Exactly solvable pieces for the mixed-spin (1, 5/2) Heisenberg model on a 3/8-depleted triangular lattice, J = (1, 1, 1)

Spins 1 (A and B sites) and 5/2 (C sites) sit on an infinite triangular lattice with 3/8 of its sites removed. Its 2D cell has ten sites (A, B1 to B6, C1 to C3), and C2(0,−1) is C2 shifted by (0,−1) cells. Each cell's 18 bonds form three symmetry classes:
class 1, J₁ = 1: B1–C1, B2–C2, B3–C3, B4–C2(0,−1), B5–C1(−1,0), B6–C3(−1,1) (making three-site paths)
class 2, J₂ = 1: A–B1, A–B2, A–B3, A–B4, A–B5, A–B6 (making six-arm stars)
class 3, J₃ = 1: B1–B2, B1–B3, B2–B6, B3–B4, B4–B5, B5–B6 (making hexagons)
H = Σ J Sᵢ·Sⱼ counts each bond once, with ħ = 1. Bound the ground-state energy per site, e.

Decimal bounds are rounded outwards (lower ones down, upper ones up). Gaps and percentages come from the printed numbers.

Let cₖ be the mean of ⟨S·S⟩ over class k. The classes have 3/5, 3/5 and 3/5 bonds per site, so e = (3/5)c₁ + (3/5)c₂ + (3/5)c₃. An operator inequality on a small piece, averaged over its symmetry copies, constrains c₁, c₂ and c₃ in any state. Minimizing e under such constraints gives a lower bound. A piece's sites are numbered as listed, and a sum of spins shares its letter with its quantum number.

Single bonds allow −7/2 ≤ c₁ ≤ 5/2 for spins 1 and 5/2 and −2 ≤ c₂, c₃ ≤ 1 for spins 1 and 1, so e ≥ −9/2, with the optimum c = (−7/2, −2, −2).

Stars.
(a) On the three-arm star {B1, A, B2, C1}, K = S₂+S₃+S₄ and T = S₁+K give S₁·K = (1/2)T(T+1) − (1/2)K(K+1) − 1, with minimum −11/2 at (K, T) = (9/2, 7/2) (next −9/2 at (7/2, 5/2), then −7/2 at (5/2, 3/2)). Its bonds 1–4 (class 1), 1–2 (class 2) and 1–3 (class 3) give c₁ + c₂ + c₃ ≥ −11/2, which the last optimum's −15/2 violates.
By (a), e = (3/5)(c₁ + c₂ + c₃) ≥ −33/10, now at c = (−7/2, −1, −1).

Simplices.
(b) On the triangle {A, B1, B2}, T = S₁+S₂+S₃ gives S₁·S₂ + S₁·S₃ + S₂·S₃ = (1/2)T(T+1) − 3, with minimum −3 at T = 0 (next −2 at 1, then 0 at 2). Its bonds 1–2, 1–3 (class 2) and 2–3 (class 3) give 2c₂ + c₃ ≥ −3, which the last optimum's −3 just meets.
They gain nothing, as c = (−7/2, −1, −1) still satisfies the one inequality kept for these pieces.

Complete multipartite pieces.
(c) On the square {A, B1, B2, B3} (opposite corners first), K = S₁+S₂, L = S₃+S₄ and T = K+L give K·L = (1/2)T(T+1) − (1/2)L(L+1) − (1/2)K(K+1), with minimum −6 at (K, L, T) = (2, 2, 0) (next −5 at (2, 2, 1)). Its bonds 1–3, 1–4 (class 2) and 2–3, 2–4 (class 3) give 2c₂ + 2c₃ ≥ −6, which the last optimum's −4 satisfies.
They gain nothing, as c = (−7/2, −1, −1) still satisfies the one inequality kept for these pieces.

Pieces with weighted inner bonds.
(d) On the 5-site piece {B1, C1, A, B2, B3}, K = S₄+S₅, L = S₃+K, M = S₂+L and T = S₁+M give 2S₁·M + S₃·K = T(T+1) − M(M+1) + (1/2)L(L+1) − (1/2)K(K+1) − 3, with minimum −12 at (K, L, M, T) = (2, 1, 7/2, 5/2) and (2, 2, 9/2, 7/2) (next −11 at (2, 3, 11/2, 9/2)). Its bonds 1–2 (class 1), 1–3, 3–4, 3–5 (class 2) and 1–4, 1–5 (class 3), counted with their weights, give 2c₁ + 4c₂ + 4c₃ ≥ −12, which the last optimum's −15 violates.
By c₁ ≥ −7/2 and (d), e = (3/10)c₁ + (3/20)(2c₁ + 4c₂ + 4c₃) ≥ −21/20 − 9/5 = −57/20, now at c = (−7/2, −1/2, −3/4).

Trial states give upper bounds.
Point the spins in a plane, with A at 0°, B1 at 110°, B2 at 250°, B3 at 250°, B4 at 110°, B5 at 250°, B6 at 110°, C1 at 300°, C2 at 60°, C3 at 60°, and turn them by 240° and 120° per cell along the two axes. Then c₁ = (5/2)cos 170°, c₂ = cos 110° and c₃ = cos 140°, so e ≤ −2.1420.
Put B2, B3, B4, B6 and C1 down and A, B1, B5, C2 and C3 up in every cell. Then 6 of 6, 4 of 6 and 4 of 6 bonds are antiparallel, so c = (−5/2, −1/3, −1/3) and e ≤ −19/10 = −1.9.
On each antiparallel bond, with i up and j down, now apply exp(−2iθ SˣᵢSʸⱼ), and write s = sin θ, u = cos θ. These gates commute, and a partner of spin S shortens a site's mean spin by u^(2S). Summing 2S over a site's partners gives m = 8 (A), 9 (B1, B2, B3, B4, B5, B6) and 4 (C1, C2, C3). With g = uᵐ⁻¹, a gated bond's ⟨S·S⟩ is multiplied by gᵢgⱼ + s(gᵢ + gⱼ), and any other's by u^(2S) for each partner that its ends don't share:
  c₁ = −(5/2)u¹¹ − (5/2)su³ − (5/2)su⁸
  c₂ = (1/3)u⁹ − (2/3)u¹⁵ − (2/3)su⁷ − (2/3)su⁸
  c₃ = (1/3)u¹⁴ − (2/3)u¹⁶ − (4/3)su⁸
At s = 0.17, c ≈ (−2.91228, −0.44599, −0.45736) and e ≤ −2.2893.
Or isolate the two-arm stars {C1, B1, B5(1,0)}, {C2, B2, B4(0,1)} and {C3, B3, B6(1,−1)}, repeated in every cell, and leave the other spin unpolarized. Rotation-averaged ground states make all other bonds vanish. On {C1, B1, B5(1,0)}, K = S₂+S₃ and T = S₁+K give S₁·K = (1/2)T(T+1) − (1/2)K(K+1) − 35/8, with minimum −7 at (K, T) = (2, 1/2). So e ≤ (−3 × 7)/10 = −21/10 = −2.1.

Each row keeps the pieces above it, except in the last column. Gaps run from the exact fractions above to the −2.2893 of the gated state, relative to its magnitude.
pieces added | inequalities kept for these pieces (the strongest for each left side) | e ≥ | gap | e ≥ from these and single bonds
single bonds | 6 | −4.5000 | 97% | −4.5000
stars | 10 | −3.3000 | 44% | −3.3000
simplices | 1 | −3.3000 | 44% | −3.6000
complete multipartite pieces | 1 | −3.3000 | 44% | −3.9000
pieces with weighted inner bonds | 32 | −2.8500 | 24% | −2.8500
The last column also rests on:
  for simplices, e = (3/5)c₁ + (3/10)c₃ + (3/10)(2c₂ + c₃) ≥ −21/10 − 3/5 − 9/10 = −18/5
  for complete multipartite pieces, e = (3/5)c₁ + (3/10)(2c₂ + 2c₃) ≥ −21/10 − 9/5 = −39/10
Of the inequalities kept in all rows together, 40 aren't printed above, as no bound in the table needs them.

So −2.8500 ≤ e ≤ −2.2893. The gated state leaves slack 0.5877 in c₁ ≥ −7/2 and 2.5620 in (d). Multiplied by 3/10 and 3/20, that is 31% and 69% of the gap of 0.5607. With e ≤ −2.2893, the inequalities above force c₁ ≤ −1.631.

Varying J₃ alone also uses:
  c₁ + c₂ ≥ −9/2, from equal weights on the two-arm star {B1, A, C1}
  c₁ + 2c₃ ≥ −11/2, from equal weights on the three-arm star {B1, B2, B3, C1}
  2c₁ + 3c₂ + 2c₃ ≥ −10, from weights 2 (1–2, 1–3, 1–4) and 1 (3–4) on the tailed triangle {B1, C1, A, B2}
  3c₁ + 5c₂ + 6c₃ ≥ −35/2, from weights 3 (1–2, 1–3, 1–4, 1–5) and 1 (3–4, 3–5) on the 5-site piece {B1, C1, A, B2, B3}
  12c₂ + 3c₃ ≥ −11, from weights 2 (1–2, 1–3, 1–4, 1–5, 1–6, 1–7) and 1 (2–3, 4–5, 6–7) on the three-triangle windmill {A, B1, B3, B2, B6, B4, B5}
The bound is then a broken line:
J₃ | optimal c | e ≥
0 to 1/4 | (−7/2, −1, 1/3) | −27/10 + (1/5)J₃
1/4 to 2/3 | (−7/2, −13/15, −1/5) | −131/50 − (3/25)J₃
2/3 to 6/5 | (−7/2, −1/2, −3/4) | −12/5 − (9/20)J₃
6/5 to 2 | (−7/2, −1/5, −1) | −111/50 − (3/5)J₃